Is the CCSD density matrix that of any state? Selenophene (C₄H₄Se) with C3–H3 and C4–H4 at 1.3 Å, (12e, 11o)

The model geometry is planar C2v, with these bond lengths in Å: C1–C2 1.42; C1–C4, C2–C3 1.36; C3–Se, C4–Se 1.85; C1–H1, C2–H2 1.08; C3–H3, C4–H4 1.08. Angles: C4–C1–C2 115°, H1–C1–C2 123°, H4–C4–C1 127°. From there C3–H3 and C4–H4 are set to 1.3 Å, the pieces moving rigidly. H is the Coulomb Hamiltonian of 12 electrons in the 11 natural orbitals of a ¹A₁ CASSCF/def2-SVP solution, with 25 inner orbitals (13 a₁, 1 a₂, 3 b₁, 8 b₂) kept full. This finite model is defined by its integrals in double precision, and its lower bounds say nothing about the continuum.

Orbitals (C2v labels; main atomic weights):
1 (b₁): π(C–Se); Se 4p 86%, C3/C4 2p 14%
2 (a₁): σ(C1–C2); C1/C2 2p 75%, C1/C2 2s 21%
3 (a₁): σ(C3–H3, C4–H4); H3/H4 1s 44%, C3/C4 2p 37%
4 (b₂): σ(C3–H3, C4–H4); H3/H4 1s 47%, C3/C4 2p 41%
5 (b₁): π(C–C); C1/C2 2p 76%, C3/C4 2p 22%
6 (a₂): π(C2–C3, C1–C4); C3/C4 2p 72%, C1/C2 2p 27%
7 (b₁): π*(C–C, C–Se); C3/C4 2p 64%, C1/C2 2p 24%
8 (a₂): π*(C–C); C1/C2 2p 73%, C3/C4 2p 27%
9 (a₁): σ*(C3–H3, C4–H4); H3/H4 1s 55%, C3/C4 2p 24%
10 (b₂): σ*(C3–H3, C4–H4); H3/H4 1s 52%, C3/C4 2p 30%
11 (b₂): σ*(C1–C2); C1/C2 2p 57%, C1/C2 2s 39%

The determinant Φ with occupations |22222200000⟩ lies at −2553.1484 hartree. E is H's lowest singlet eigenvalue, in millihartree (mEh) from there, and −E will be called the correlation energy. Which positivity conditions do the CCSD moments break, and does that take the CCSD energy below E?

Energy bounds are rounded outwards (lower ones down, upper ones up), and the Hartree–Fock, MP2, CCSD and CCSD(T) energies towards E. The bounds' gaps, and the percentages that follow, come from the printed numbers.

⟨H⟩ is linear in the one- and two-electron density matrices (the moments), so its minimum under conditions that every state obeys is a lower bound, here certified in interval arithmetic. The minimizing moments are called the optimum. With annihilators a, occupations n = a†a and their total N, ⟨B†B⟩ ≥ 0 for any linear combination B of monomials aa (D), a†a† (Q) or a†a (G). For aaa (T1) or a†aa (T2), the three-electron terms cancel in ⟨B†B + BB†⟩ ≥ 0. The moments are spin-invariant, and obey the sum rules ⟨X(N − 12)⟩ = ⟨XS_z⟩ = 0 for X = 1 or a†a.

Full CI (15,396 ¹A₁ functions) gives a state Ψ with the leading weights |22222200000⟩ 0.882, |22222020000⟩ 0.026, |22221111000⟩ 0.024, |22112200110⟩ 0.014, |22220202000⟩ 0.0064, |21221201001⟩ 0.0049. Ψ proves E ≤ −127.075 and is numerically exact, so a lower bound's gap to that is its own slack. MP2, CCSD (iterated from the CISD amplitudes) and CCSD(T) are floating-point values for the same H, on the restricted Hartree–Fock solution that Φ relaxes to. Its HOMO–LUMO gap is 0.50 hartree. In mEh from Φ, it lies at −0.147, MP2 at −84.246, CCSD at −126.122 and CCSD(T) at −126.851.

The CCSD moments are symmetrized matrix elements between its left (Λ) and right states. They obey the sum rules and give its energy, but since the two states differ, squares need not be positive. Like the optima, they are uncertified. In this selection, n with no arrow counts both spins, and S is an orbital's spin.
rounded mean of | Ψ | CCSD | DQG+T1+T2 | DQG
n₁ | 1.995 | 1.995 | 1.994 | 1.991
n₂ | 1.983 | 1.983 | 1.983 | 1.977
n₃ | 1.965 | 1.965 | 1.964 | 1.960
n₄ | 1.964 | 1.964 | 1.963 | 1.960
n₅ | 1.945 | 1.946 | 1.945 | 1.937
n₆ | 1.901 | 1.904 | 1.900 | 1.889
n₇ | 0.101 | 0.098 | 0.102 | 0.116
n₈ | 0.058 | 0.058 | 0.059 | 0.066
n₉ | 0.036 | 0.036 | 0.036 | 0.041
n₁₀ | 0.035 | 0.035 | 0.036 | 0.040
n₁₁ | 0.017 | 0.016 | 0.017 | 0.022
a†₇↑a†₇↓a₆↓a₆↑ | −0.161 | −0.161 | −0.161 | −0.161
a†₈↑a†₈↓a₅↓a₅↑ | −0.084 | −0.086 | −0.083 | −0.096
a†₁₁↑a†₁₁↓a₂↓a₂↑ | −0.067 | −0.067 | −0.068 | −0.077
S₇·S₈ | −0.015 | −0.015 | −0.015 | −0.011
S₅·S₆ | −0.014 | −0.015 | −0.014 | −0.011

An eigenvalue is the least value of a condition's mean square over B with coefficients of norm 1. For the CCSD moments:
condition | eigenvalue | its operator B
D | −0.00017 | 0.94 a₈↓a₈↑ − 0.33 a₇↓a₇↑ + …
Q | −0.00019 | 0.95 a†₅↑a†₅↓ − 0.30 a†₆↑a†₆↓ + …
G | −0.00024 | 0.43 a†₆↑a₇↑ + 0.43 a†₆↓a₇↓ + 0.39 a†₄↑a₉↑ + 0.39 a†₄↓a₉↓ − 0.39 a†₃↑a₁₀↑ + …
T1 | −0.00007 | 0.66 a₈↓a₇↑a₁↑ − 0.50 a₈↑a₇↓a₁↑ − 0.38 a₇↓a₇↑a₆↑ − 0.21 a₈↑a₇↓a₅↑ + 0.18 a₈↓a₇↑a₅↑ + …
T2 | −0.00030 | 0.34 n₇↓a₇↑ − 0.28 a†₆↓a₈↑a₁↓ − 0.28 n₆↑a₇↑ − 0.25 n₆↓a₇↑ + 0.25 n₈↓a₇↑ + …

CCSD violates D, for example on orbitals 5 [π(C–C)], 7 [π*(C–C, C–Se)] and 8 [π*(C–C)]. Take B₁ = a₅↓a₅↑, B₂ = a₇↓a₇↑ and B₃ = a₈↓a₈↑.
rounded mean of | Ψ | CCSD
B₁†B₁ = n₅↑n₅↓ | 0.95649 | 0.95665
B₂†B₂ = n₇↑n₇↓ | 0.03317 | 0.03166
B₃†B₃ = n₈↑n₈↓ | 0.01154 | 0.01095
B₁†B₂ = a†₅↑a†₅↓a₇↓a₇↑ | −0.05611 | −0.05313
B₁†B₃ = a†₅↑a†₅↓a₈↓a₈↑ | −0.08368 | −0.08559
B₂†B₃ = a†₇↑a†₇↓a₈↓a₈↑ | 0.01479 | 0.01466
For B = B₁ − 5B₂ + 14B₃, the last column gives ⟨B†B⟩ = 0.95665 + 25×0.03166 + 196×0.01095 + 10×0.05313 − 28×0.08559 − 140×0.01466 = −0.02327, against 0.19504 in Ψ.

CCSD violates Q, for example on orbitals 5 [π(C–C)], 6 [π(C2–C3, C1–C4)] and 8 [π*(C–C)]. Take B₁ = a†₈↑a†₈↓, B₂ = a†₆↑a†₆↓ and B₃ = a†₅↑a†₅↓.
rounded mean of | Ψ | CCSD
B₁†B₁ = (1−n₈↑)(1−n₈↓) = 1 − n₈↑ − n₈↓ + n₈↑n₈↓ | 0.95310 | 0.95343
B₂†B₂ = (1−n₆↑)(1−n₆↓) = 1 − n₆↑ − n₆↓ + n₆↑n₆↓ | 0.03226 | 0.03097
B₃†B₃ = (1−n₅↑)(1−n₅↓) = 1 − n₅↑ − n₅↓ + n₅↑n₅↓ | 0.01106 | 0.01050
B₁†B₂ = a₈↓a₈↑a†₆↑a†₆↓ = a†₆↑a†₆↓a₈↓a₈↑ | −0.05942 | −0.05690
B₁†B₃ = a₈↓a₈↑a†₅↑a†₅↓ = a†₅↑a†₅↓a₈↓a₈↑ | −0.08368 | −0.08559
B₂†B₃ = a₆↓a₆↑a†₅↑a†₅↓ = a†₅↑a†₅↓a₆↓a₆↑ | 0.01427 | 0.01410
For B = B₁ − 4B₂ + 13B₃, the last column gives ⟨B†B⟩ = 0.95343 + 16×0.03097 + 169×0.01050 + 8×0.05690 − 26×0.08559 − 104×0.01410 = −0.01309, against 0.15400 in Ψ.

CCSD violates T1, for example on orbitals 1 [π(C–Se)], 3, 4 [σ(C3–H3, C4–H4)], 5 [π(C–C)], 6 [π(C2–C3, C1–C4)], 7 [π*(C–C, C–Se)], 8 [π*(C–C)] and 9, 10 [σ*(C3–H3, C4–H4)]. Take B₁ = a₆↑a₅↑a₁↑, B₂ = a₁₀↑a₈↑a₄↑, B₃ = a₉↑a₈↑a₃↑ and B₄ = a₈↑a₇↑a₁↑, with {B₁†, B₂} = {B₁†, B₃} = 0 (braces are anticommutators).
rounded mean of | Ψ | CCSD
{B₁†, B₁} = n₁↑n₅↑n₆↑ + (1−n₁↑)(1−n₅↑)(1−n₆↑) = 1 − n₁↑ − n₅↑ − n₆↑ + n₁↑n₅↑ + n₁↑n₆↑ + n₅↑n₆↑ | 0.923957 | 0.924497
{B₂†, B₂} = n₄↑n₈↑n₁₀↑ + (1−n₄↑)(1−n₈↑)(1−n₁₀↑) | 0.009154 | 0.009252
{B₃†, B₃} = n₃↑n₈↑n₉↑ + (1−n₃↑)(1−n₈↑)(1−n₉↑) | 0.008773 | 0.008827
{B₄†, B₄} = n₁↑n₇↑n₈↑ + (1−n₁↑)(1−n₇↑)(1−n₈↑) | 0.002874 | 0.001769
{B₁†, B₄} = [n₁↑ + (1−n₁↑)]a†₅↑a†₆↑a₈↑a₇↑ = a†₅↑a†₆↑a₈↑a₇↑ | 0.040109 | 0.040142
{B₂†, B₃} = [n₈↑ + (1−n₈↑)]a†₄↑a†₁₀↑a₉↑a₃↑ = a†₄↑a†₁₀↑a₉↑a₃↑ | 0.008228 | 0.008315
{B₂†, B₄} = −[n₈↑ + (1−n₈↑)]a†₄↑a†₁₀↑a₇↑a₁↑ = −a†₄↑a†₁₀↑a₇↑a₁↑ | −0.000107 | −0.000103
{B₃†, B₄} = −[n₈↑ + (1−n₈↑)]a†₃↑a†₉↑a₇↑a₁↑ = −a†₃↑a†₉↑a₇↑a₁↑ | 0.000114 | 0.000110
For B = B₁ − 3B₂ + 3B₃ − 23B₄, the last column gives ⟨B†B + BB†⟩ = 0.924497 + 9×0.009252 + 9×0.008827 + 529×0.001769 − 46×0.040142 − 18×0.008315 − 138×0.000103 − 138×0.000110 = −0.002587, against 0.582030 in Ψ.

The lower bounds L are:
conditions | L | gap over −E | seconds
DQ | −2288.491 | 1701% | 0.6
DQG | −146.521 | 15% | 0.8
DQG+T1 | −133.143 | 4.8% | 2.4
DQG+T1+T2 | −127.764 | 0.54% | 21
Each comes with an identity ⟨H⟩ − L = a sum of squares, which holds for any moments that obey the sum rules. Split by condition, the certificates found give, in mEh:
certificate | moments | D | Q | G | T1 | T2 | rounding | ⟨H⟩ − L
DQ | Ψ | 50.794 | 2110.622 | – | – | – | 0.000 | 2161.416
DQ | CCSD | 50.388 | 2111.981 | – | – | – | 0.000 | 2162.369
DQG | Ψ | 1.656 | 2.971 | 14.819 | – | – | 0.000 | 19.446
DQG | CCSD | 1.646 | 3.017 | 15.736 | – | – | 0.000 | 20.399
DQG+T1 | Ψ | 0.069 | 0.230 | 2.147 | 3.622 | – | 0.000 | 6.068
DQG+T1 | CCSD | 0.054 | 0.239 | 3.053 | 3.675 | – | 0.000 | 7.021
DQG+T1+T2 | Ψ | 0.027 | 0.016 | 0.202 | 0.000 | 0.444 | 0.000 | 0.689
DQG+T1+T2 | CCSD | 0.023 | 0.031 | 0.505 | 0.000 | 1.082 | 0.001 | 1.642

CCSD is at least 0.953 mEh above E (about 0.75% of −E), although no state has its moments. CCSD(T) is at least 0.224 mEh above E (about 0.18% of −E). MP2 is at least 42.829 mEh above E (about 34% of −E).